Sturmian bounds for Li₂H⁶⁺ as a piece of the square lattice

Nuclei 1–3, of charges 3, 1, 3, are fixed in the xy plane at (0,0), (0,1) and (1,1), in units of 2.5. An electron in ℝ³, at distances r₁, r₂, r₃ from them, has H = −½Δ − 3/r₁ − 1/r₂ − 3/r₃ in atomic units. We enclose its ground energy E.

Bounds are rounded outwards (lower ones down, upper ones up), and the ratios Mv/v up for E's lower bound and down for its upper one. Gaps and percentages of −E come from the printed bounds.

The point group C₂v makes the sites within {1,3} equivalent. The table gives the distances Rᵢⱼ, the potential of the other charges Zⱼ, and ⟨H⟩ (rounded up) in each nucleus's own 1s orbital. Distances, overlaps and matrices are shown rounded, but used unrounded.
site | to 1 | to 2 | to 3 | Σ Zⱼ/Rᵢⱼ | 1s energy
1 | 0 | 2.5 | 3.54 | 1.25 | −5.74
2 | 2.5 | 0 | 2.5 | 2.40 | −2.84
Site 1 gives E ≤ −5.74, and merging all 7 units of charge gives E ≥ −24.5.

In the inner product of −½Δ + k²/2, k/rᵢ = Σₙ Pᵢₙ/n, where Pᵢₙ projects on the n² Sturmians of shell n about site i (hydrogen orbitals, all with exponent k). So H ≥ −k²/2 exactly when K = Σ ZᵢPᵢₙ/n is at most k (Birman–Schwinger). Past shell N, replacing 1/n by 1/(N+1) raises K and gives a lower bound on E, while replacing it by 0 gives an upper bound. As Σₙ Pᵢₙ = 1, either leaves a finite matrix.

For N = 1, K ≤ 3.5 + ½Σ ZᵢPᵢ₁, and that sum's nonzero eigenvalues are those of Mᵢⱼ = S(Rᵢⱼ)Zⱼ, with the overlap S(R) = (1+kR)e^(−kR). For a positive v, the top one lies between the least and greatest (Mv)ᵢ/vᵢ (Collatz–Wielandt). At k = 5.1, S(2.5) = 4.0×10⁻⁵ and the rest are under 0.0005. With v = 1 the greatest ratio is 3.001. So K ≤ 3.5 + 3.001/2 ≤ 5.1, and E ≥ −13.005.
For the upper bound, K ≥ Σ ZᵢPᵢ₁. At k = 2.95, S(2.5) = 0.0052 and the rest are under 0.0005. With v = 1 on {1,3} alone the least ratio is 3.001. So K reaches 3.001 ≥ 2.95, and E ≤ −4.35125.

More shells, with k tuned, give these bounds in interval arithmetic. Only functions invariant under C₂v are needed, as the ground state is positive.
N | functions | tail 7/(N+1) | lower | upper | gap/(−E) | time
1 | 2 | 7/2 | −12.6 | −4.5 | 143% | 40 ms
2 | 7 | 7/3 | −9.39 | −4.50 | 86% | 30 ms
3 | 17 | 7/4 | −8.01 | −4.52 | 61% | 30 ms
4 | 33 | 7/5 | −7.23 | −4.60 | 46% | 20 ms
6 | 90 | 1 | −6.43 | −4.95 | 26% | 30 ms
8 | 190 | 7/9 | −6.10 | −5.31 | 14% | 80 ms
12 | 567 | 7/13 | −5.89 | −5.57 | 5.6% | 0.5 s
16 | 1260 | 7/17 | −5.82 | −5.66 | 2.8% | 3.3 s
18 | 1755 | 7/19 | −5.81 | −5.68 | 2.3% | 5.8 s
From N = 12 to 18 the gap falls like N^−2.2. At N = 18 the printed upper bound still doesn't beat site 1's single orbital, −5.74. An uncertified Ritz calculation in 183 Gaussians gives −5.75.

A cut only misprices the weight beyond it. Here, uncertified, are the N = 18 trial state's weights ⟨Pᵢₙ⟩ in percent, the Gaussians' ⟨1/rᵢ⟩ = −∂E/∂Zᵢ, and the same derivative of the N = 2 lower bound.
site | n=1 | 2 | 3 | 4 | 5 | 6 | 7 | 8 | n>8 | ⟨1/rᵢ⟩ | at N=2
1 | 48.9 | 1.1 | <0.1 | 0.1 | 0.7 | 2.8 | 6.4 | 7.5 | 32.5 | 1.64 | 2.89
2 | <0.1 | 0.1 | 1.2 | 5.7 | 15.3 | 20.4 | 11.2 | 7.9 | 38.2 | 0.404 | 1.44
So ⟨−½Δ⟩ ≈ −5.755 + 6×1.64 + 0.404 ≈ 4.5. Cutting only some sites from 12 shells to 2 drops the lower bound from −5.882 to −8.447 for {1,3} (45% of −E) and −6.550 for {2} (12%).

Taking one nucleus away, with the others fixed, releases its repulsion less the rise in E:
removed | N | new E | repulsion lost | net energy released
1 | 16 | [−4.912, −4.883] | [3.74, 3.75] | [2.81, 2.99]
2 | 16 | [−5.41, −5.27] | 2.4 | [1.86, 2.13]
Losing nucleus 1 provably releases most among these.